# Ruling out fractional charges with products of consecutive integers: H₆²⁺ as a trigonal prism with edges of 0.85 Å

H₆²⁺, as a trigonal prism (4, 5, 6 above 1, 2, 3) with edges of 0.85 Å. We keep all 4 electrons, in 6 atom-centred combinations of ROHF/cc-pVDZ orbitals of the triplet. They are 1 = s(H1), 2 = s(H2), 3 = s(H3), 4 = s(H4), 5 = s(H5), 6 = s(H6). Only h_pp and the Coulomb integrals (pp|qq) are kept, with the mean field of the other repulsion integrals included in h.

H = Σ h_pq E_pq + ½ Σ (pq|rs) (E_pq E_rs − δ_qr E_ps), where E_pq = a†_p↑ a_q↑ + a†_p↓ a_q↓. It is defined by these rounded integrals, in units of 5 millihartree, with h_pq = h_qp and (pq|rs) = (qp|rs) = (rs|pq). Any others are zero.
h11 = −511, h22 = −515, h33 = −515, h44 = −511, h55 = −515, h66 = −515
(11|11) = 181, (11|22) = 102, (11|33) = 102, (11|44) = 100, (11|55) = 76, (11|66) = 76, (22|22) = 179, (22|33) = 100, (22|44) = 76, (22|55) = 102, (22|66) = 76, (33|33) = 179, (33|44) = 76, (33|55) = 76, (33|66) = 102, (44|44) = 181, (44|55) = 102, (44|66) = 102, (55|55) = 179, (55|66) = 100, (66|66) = 179

Proved bounds with decimals are rounded down, and the gaps between bounds come from the printed numbers. Means, estimates and other approximate numbers below are rounded one at a time, so a list of them can miss its exact total in the last digit, and one that shows as zero may just be small. The bounds and gains that are used to compare choices come from unrounded coefficients, so a proof with rounded ones can differ from them. Choices that are combined are tuned again together, so their gains do not simply add.

With no hopping, H depends only on the occupations n_p, which are 0, 1 or 2 and add up to 4:
H = Σ h_pp n_p + ½ Σ (pp|pp) n_p (n_p − 1) + Σ_{p<q} (pp|qq) n_p n_q.
Its lowest value E belongs to the best way of assigning whole electrons to the atoms' orbitals. Finding that is hard in general, and a lower bound that is to stay tight as a real molecule's bonds are pulled apart has to solve a problem of this type. The aim is to prove which assignment is best without listing them all.

## Letting the occupations be any real numbers

Eliminate n6 with the total, and complete the square in each of the others. The weights are all positive, and the constant that is left gives E ≥ −1566.57. All the squares vanish when every orbital has the same potential, as in electronegativity equalization, which happens at
n ≈ (0.64, 0.68, 0.68, 0.64, 0.68, 0.68).

## A good assignment

Rounding these so as to keep their total gives the occupations 011011, with the energy −1504. Now try moving one electron at a time.
From 011011, the best moves change the energy by −20 for 2 → 1, −20 for 3 → 1, −20 for 5 → 4 and −20 for 6 → 4. Take 2 → 1.
From 101011, the best moves change the energy by 20 for 1 → 2, 26 for 1 → 4, 0 for 3 → 2 and 4 for 6 → 4. None of them lowers it, so E ≤ −1524.

## Using that they are integers

Any sum q of occupations, with signs, is an integer, so (q − k)(q − k − 1) ≥ 0 for every integer k. Products of any two of the n_p and 2 − n_p are nonnegative too. We may subtract positive multiples of these from H, so long as its quadratic part stays positive, and complete the squares again. A product can help only if it is negative where the bound is now reached. And if the proof is to be exact, the product must be zero for the best assignment.

So in each round we use the unrounded occupations to evaluate (q − k)(q − k − 1) for every short sum q, with the k that makes it lowest, and every product of two of the n_p and 2 − n_p. Each table below has up to ten of the negative ones, picked to favour those that are short, strongly negative, and zero for our assignment. Rounding their tuned multiples can make the quadratic part negative, so we try five choices of safety margin and number of decimals, and keep the first whose bound rounds up to the highest integer.

## Round 1

With sums of up to four occupations, there are 302 products to choose from.

| product | its value there | gain, if it alone is added (computed) |
| --- | --- | --- |
| n1 (n1 − 1) | −0.23 | 6.1 |
| n2 (n2 − 1) | −0.22 | 4.7 |
| n3 (n3 − 1) | −0.22 | 4.7 |
| n4 (n4 − 1) | −0.23 | 6.1 |
| n5 (n5 − 1) | −0.22 | 4.7 |
| n6 (n6 − 1) | −0.22 | 4.7 |
| (n2 + n3 − 1)(n2 + n3 − 2) | −0.23 | 4.3 |
| (n2 + n5 − 1)(n2 + n5 − 2) | −0.23 | 5.1 |
| (n2 + n6 − 1)(n2 + n6 − 2) | −0.23 | 3.0 |
| (n3 + n5 − 1)(n3 + n5 − 2) | −0.23 | 3.0 |

Each of these is zero for 101011.

Tuning all the multiples together, and leaving out those that add little, subtract
26.4 n1 (n1 − 1) + 26.4 n2 (n2 − 1) + 26.5 n3 (n3 − 1) + 26.4 n4 (n4 − 1) + 26.5 n5 (n5 − 1) + 26.5 n6 (n6 − 1) + 15.1(n2 + n5 − 1)(n2 + n5 − 2)
Completing the squares exactly then gives E ≥ −1528.48.

## Round 2

With the best multiples the quadratic part becomes flat in some directions, so the bound is now reached on a whole line or plane, and what matters is a product's mean over a distribution there. The distribution that the products so far can't rule out has means and variances of about
(0.71, 0.50, 0.79, 0.71, 0.50, 0.79) and (0.21, 0.25, 0.17, 0.21, 0.25, 0.17).

| product | its mean there | gain, if it alone is added (computed) |
| --- | --- | --- |
| (n1 + n4 − 1)(n1 + n4 − 2) | −0.24 | 1.9 |
| (n3 + n6 − 1)(n3 + n6 − 2) | −0.24 | 3.1 |
| (n1 + n2 − n6)(n1 + n2 − n6 − 1) | −0.24 | 1.7 |
| (n1 − n5 − n6 + 1)(n1 − n5 − n6) | −0.24 | 1.3 |
| (n2 + n3 − n4)(n2 + n3 − n4 − 1) | −0.24 | 1.3 |
| (n3 − n4 − n5 + 1)(n3 − n4 − n5) | −0.24 | 1.7 |
| (n1 + n2 + n4 + n5 − 2)(n1 + n2 + n4 + n5 − 3) | −0.24 | 3.1 |
| (n1 + n4 − n2 − n5)(n1 + n4 − n2 − n5 − 1) | −0.24 | 0.4 |
| (n2 + n3 + n5 + n6 − 2)(n2 + n3 + n5 + n6 − 3) | −0.24 | 1.9 |
| (n2 + n5 − n3 − n6 + 1)(n2 + n5 − n3 − n6) | −0.24 | 0.5 |

Each of these is zero for 101011.

Tuning all the multiples together, and leaving out those that add little, subtract in all
26 n1 (n1 − 1) + 26 n2 (n2 − 1) + 26 n3 (n3 − 1) + 26 n4 (n4 − 1) + 26 n5 (n5 − 1) + 26 n6 (n6 − 1) + 13(n2 + n5 − 1)(n2 + n5 − 2) + 13(n1 + n2 + n4 + n5 − 2)(n1 + n2 + n4 + n5 − 3) + 8(n2 + n3 + n5 + n6 − 2)(n2 + n3 + n5 + n6 − 3)
Completing the squares exactly then gives E ≥ −1524.63.

## Result

Every assignment has an integer energy, so the bound can be rounded up. That proves that E = −1524 exactly for this Hamiltonian, and that no assignment is better than 101011. Letting the occupations be any real numbers made the first bound too low by about 213 millihartree.

# The same method for H₆²⁺ as a trigonal prism with edges of 1.25 Å

H₆²⁺, as a trigonal prism (4, 5, 6 above 1, 2, 3) with edges of 1.25 Å. We keep all 4 electrons, in 6 atom-centred combinations of ROHF/cc-pVDZ orbitals of the triplet. They are 1 = s(H1), 2 = s(H2), 3 = s(H3), 4 = s(H4), 5 = s(H5), 6 = s(H6). Only h_pp and the Coulomb integrals (pp|qq) are kept, with the mean field of the other repulsion integrals included in h.

H = Σ h_pq E_pq + ½ Σ (pq|rs) (E_pq E_rs − δ_qr E_ps), where E_pq = a†_p↑ a_q↑ + a†_p↓ a_q↓. It is defined by these rounded integrals, in units of 5 millihartree, with h_pq = h_qp and (pq|rs) = (qp|rs) = (rs|pq). Any others are zero.
h11 = −428, h22 = −429, h33 = −429, h44 = −428, h55 = −429, h66 = −429
(11|11) = 159, (11|22) = 78, (11|33) = 78, (11|44) = 77, (11|55) = 57, (11|66) = 57, (22|22) = 157, (22|33) = 77, (22|44) = 57, (22|55) = 78, (22|66) = 57, (33|33) = 157, (33|44) = 57, (33|55) = 57, (33|66) = 78, (44|44) = 159, (44|55) = 78, (44|66) = 78, (55|55) = 157, (55|66) = 77, (66|66) = 157

With no hopping, H depends only on the occupations n_p, which are 0, 1 or 2 and add up to 4:
H = Σ h_pp n_p + ½ Σ (pp|pp) n_p (n_p − 1) + Σ_{p<q} (pp|qq) n_p n_q.
Its lowest value E belongs to the best way of assigning whole electrons to the atoms' orbitals.

## Letting the occupations be any real numbers

Eliminate n6 with the total, and complete the square in each of the others. The weights are all positive, and the constant that is left gives E ≥ −1357.13. All the squares vanish when every orbital has the same potential, as in electronegativity equalization, which happens at
n ≈ (0.66, 0.67, 0.67, 0.66, 0.67, 0.67).

## A good assignment

Rounding these so as to keep their total gives the occupations 011011, with the energy −1292. Now try moving one electron at a time.
From 011011, the best moves change the energy by −19 for 2 → 1, −19 for 3 → 1, −19 for 5 → 4 and −19 for 6 → 4. Take 2 → 1.
From 101011, the best moves change the energy by 19 for 1 → 2, 21 for 1 → 4, 0 for 3 → 2 and 1 for 6 → 4. None of them lowers it, so E ≤ −1311.

## Round 1

With sums of up to four occupations, there are 302 products to choose from.

| product | its value there | gain, if it alone is added (computed) |
| --- | --- | --- |
| n1 (n1 − 1) | −0.23 | 5.8 |
| n2 (n2 − 1) | −0.22 | 5.2 |
| n3 (n3 − 1) | −0.22 | 5.2 |
| n4 (n4 − 1) | −0.23 | 5.8 |
| n5 (n5 − 1) | −0.22 | 5.2 |
| n6 (n6 − 1) | −0.22 | 5.2 |
| (n2 + n3 − 1)(n2 + n3 − 2) | −0.23 | 4.0 |
| (n2 + n5 − 1)(n2 + n5 − 2) | −0.23 | 4.4 |
| (n2 + n6 − 1)(n2 + n6 − 2) | −0.23 | 2.9 |
| (n3 + n5 − 1)(n3 + n5 − 2) | −0.23 | 2.9 |

Each of these is zero for 101011.

Tuning all the multiples together, and leaving out those that add little, subtract
29.9 n1 (n1 − 1) + 29.4 n2 (n2 − 1) + 29.5 n3 (n3 − 1) + 29.9 n4 (n4 − 1) + 29.5 n5 (n5 − 1) + 29.5 n6 (n6 − 1) + 11(n2 + n5 − 1)(n2 + n5 − 2)
Completing the squares exactly then gives E ≥ −1315.71.

## Round 2

With the best multiples the quadratic part becomes flat in some directions, so the bound is now reached on a whole line or plane, and what matters is a product's mean over a distribution there. The distribution that the products so far can't rule out has means and variances of about
(0.74, 0.50, 0.76, 0.74, 0.50, 0.76) and (0.19, 0.25, 0.18, 0.19, 0.25, 0.18).

| product | its mean there | gain, if it alone is added (computed) |
| --- | --- | --- |
| (n1 + n4 − 1)(n1 + n4 − 2) | −0.25 | 2.2 |
| (n3 + n6 − 1)(n3 + n6 − 2) | −0.25 | 2.6 |
| (n1 + n2 − n6)(n1 + n2 − n6 − 1) | −0.25 | 1.6 |
| (n1 − n5 − n6 + 1)(n1 − n5 − n6) | −0.25 | 1.5 |
| (n2 + n3 − n4)(n2 + n3 − n4 − 1) | −0.25 | 1.5 |
| (n3 − n4 − n5 + 1)(n3 − n4 − n5) | −0.25 | 1.6 |
| (n1 + n2 + n4 + n5 − 2)(n1 + n2 + n4 + n5 − 3) | −0.25 | 2.6 |
| (n1 + n4 − n2 − n5)(n1 + n4 − n2 − n5 − 1) | −0.25 | 0.4 |
| (n2 + n3 + n5 + n6 − 2)(n2 + n3 + n5 + n6 − 3) | −0.25 | 2.2 |
| (n2 + n5 − n3 − n6 + 1)(n2 + n5 − n3 − n6) | −0.25 | 0.5 |

Each of these is zero for 101011.

Tuning all the multiples together, and leaving out those that add little, subtract in all
29.9 n1 (n1 − 1) + 29.4 n2 (n2 − 1) + 29.4 n3 (n3 − 1) + 29.9 n4 (n4 − 1) + 29.4 n5 (n5 − 1) + 29.4 n6 (n6 − 1) + 10.5(n2 + n5 − 1)(n2 + n5 − 2) + 10.5(n1 + n2 + n4 + n5 − 2)(n1 + n2 + n4 + n5 − 3) + 9(n2 + n3 + n5 + n6 − 2)(n2 + n3 + n5 + n6 − 3)
Completing the squares exactly then gives E ≥ −1311.13.

## Result

Every assignment has an integer energy, so the bound can be rounded up. That proves that E = −1311 exactly for this Hamiltonian, and that no assignment is better than 101011. Letting the occupations be any real numbers made the first bound too low by about 231 millihartree.

# The same method for H₆²⁺ as a trigonal prism with edges of 2.30 Å

H₆²⁺, as a trigonal prism (4, 5, 6 above 1, 2, 3) with edges of 2.30 Å. We keep all 4 electrons, in 6 atom-centred combinations of ROHF/cc-pVDZ orbitals of the triplet. They are 1 = s(H1), 2 = s(H2), 3 = s(H3), 4 = s(H4), 5 = s(H5), 6 = s(H6). Only h_pp and the Coulomb integrals (pp|qq) are kept, with the mean field of the other repulsion integrals included in h.

H = Σ h_pq E_pq + ½ Σ (pq|rs) (E_pq E_rs − δ_qr E_ps), where E_pq = a†_p↑ a_q↑ + a†_p↓ a_q↓. It is defined by these rounded integrals, in units of 5 millihartree, with h_pq = h_qp and (pq|rs) = (qp|rs) = (rs|pq). Any others are zero.
h11 = −302, h22 = −301, h33 = −301, h44 = −302, h55 = −301, h66 = −301
(11|11) = 131, (11|22) = 47, (11|33) = 47, (11|44) = 46, (11|55) = 33, (11|66) = 33, (22|22) = 129, (22|33) = 46, (22|44) = 33, (22|55) = 46, (22|66) = 33, (33|33) = 129, (33|44) = 33, (33|55) = 33, (33|66) = 46, (44|44) = 131, (44|55) = 47, (44|66) = 47, (55|55) = 129, (55|66) = 46, (66|66) = 129

With no hopping, H depends only on the occupations n_p, which are 0, 1 or 2 and add up to 4:
H = Σ h_pp n_p + ½ Σ (pp|pp) n_p (n_p − 1) + Σ_{p<q} (pp|qq) n_p n_q.
Its lowest value E belongs to the best way of assigning whole electrons to the atoms' orbitals.

## Letting the occupations be any real numbers

Eliminate n6 with the total, and complete the square in each of the others. The weights are all positive, and the constant that is left gives E ≥ −1018.00. All the squares vanish when every orbital has the same potential, as in electronegativity equalization, which happens at
n ≈ (0.67, 0.67, 0.67, 0.67, 0.67, 0.67).

## A good assignment

Rounding these so as to keep their total gives the occupations 001111, with the energy −953. Now try moving one electron at a time.
From 001111, the best moves change the energy by −14 for 4 → 1, −14 for 5 → 2, −14 for 6 → 1 and −14 for 6 → 2. Take 4 → 1.
From 101011, the best moves change the energy by 13 for 1 → 2, 0 for 3 → 2, 13 for 3 → 4 and 0 for 6 → 4. None of them lowers it, so E ≤ −967.

## Round 1

With sums of up to four occupations, there are 302 products to choose from.

| product | its value there | gain, if it alone is added (computed) |
| --- | --- | --- |
| n1 (n1 − 1) | −0.22 | 5.8 |
| n2 (n2 − 1) | −0.22 | 5.7 |
| n3 (n3 − 1) | −0.22 | 5.7 |
| n4 (n4 − 1) | −0.22 | 5.8 |
| n5 (n5 − 1) | −0.22 | 5.7 |
| n6 (n6 − 1) | −0.22 | 5.7 |
| (n1 + n2 − 1)(n1 + n2 − 2) | −0.22 | 3.9 |
| (n1 + n3 − 1)(n1 + n3 − 2) | −0.22 | 3.9 |
| (n1 + n4 − 1)(n1 + n4 − 2) | −0.22 | 4.0 |
| (n1 + n5 − 1)(n1 + n5 − 2) | −0.22 | 3.1 |

Each of these is zero for 101011.

Tuning all the multiples together, and leaving out those that add little, subtract
34.9 n1 (n1 − 1) + 34.9 n2 (n2 − 1) + 35 n3 (n3 − 1) + 34.9 n4 (n4 − 1) + 34.9 n5 (n5 − 1) + 34.9 n6 (n6 − 1) + 6.5(n1 + n4 − 1)(n1 + n4 − 2)
Completing the squares exactly then gives E ≥ −970.37.

## Round 2

With the best multiples the quadratic part becomes flat in some directions, so the bound is now reached on a whole line or plane, and what matters is a product's mean over a distribution there. The distribution that the products so far can't rule out has means and variances of about
(0.50, 0.75, 0.75, 0.50, 0.75, 0.75) and (0.25, 0.19, 0.19, 0.25, 0.19, 0.19).

| product | its mean there | gain, if it alone is added (computed) |
| --- | --- | --- |
| (n2 + n5 − 1)(n2 + n5 − 2) | −0.25 | 1.6 |
| (n3 + n6 − 1)(n3 + n6 − 2) | −0.25 | 1.6 |
| (n1 + n2 − n6)(n1 + n2 − n6 − 1) | −0.25 | 1.1 |
| (n1 + n3 − n5)(n1 + n3 − n5 − 1) | −0.25 | 1.1 |
| (n2 − n4 − n6 + 1)(n2 − n4 − n6) | −0.25 | 1.1 |
| (n3 − n4 − n5 + 1)(n3 − n4 − n5) | −0.25 | 1.1 |
| (n1 + n2 + n4 + n5 − 2)(n1 + n2 + n4 + n5 − 3) | −0.25 | 1.6 |
| (n1 + n3 + n4 + n6 − 2)(n1 + n3 + n4 + n6 − 3) | −0.25 | 1.6 |
| (n1 + n4 − n2 − n5 + 1)(n1 + n4 − n2 − n5) | −0.25 | 0.3 |
| (n1 + n4 − n3 − n6 + 1)(n1 + n4 − n3 − n6) | −0.25 | 0.3 |

Each of these is zero for 101011.

Tuning all the multiples together, and leaving out those that add little, subtract in all
34.9 n1 (n1 − 1) + 34.9 n2 (n2 − 1) + 34.9 n3 (n3 − 1) + 34.9 n4 (n4 − 1) + 34.9 n5 (n5 − 1) + 34.9 n6 (n6 − 1) + 6.5(n1 + n4 − 1)(n1 + n4 − 2) + 6.5(n1 + n2 + n4 + n5 − 2)(n1 + n2 + n4 + n5 − 3) + 6.5(n1 + n3 + n4 + n6 − 2)(n1 + n3 + n4 + n6 − 3)
Completing the squares exactly then gives E ≥ −967.14.

## Result

Every assignment has an integer energy, so the bound can be rounded up. That proves that E = −967 exactly for this Hamiltonian, and that no assignment is better than 101011. Letting the occupations be any real numbers made the first bound too low by about 255 millihartree.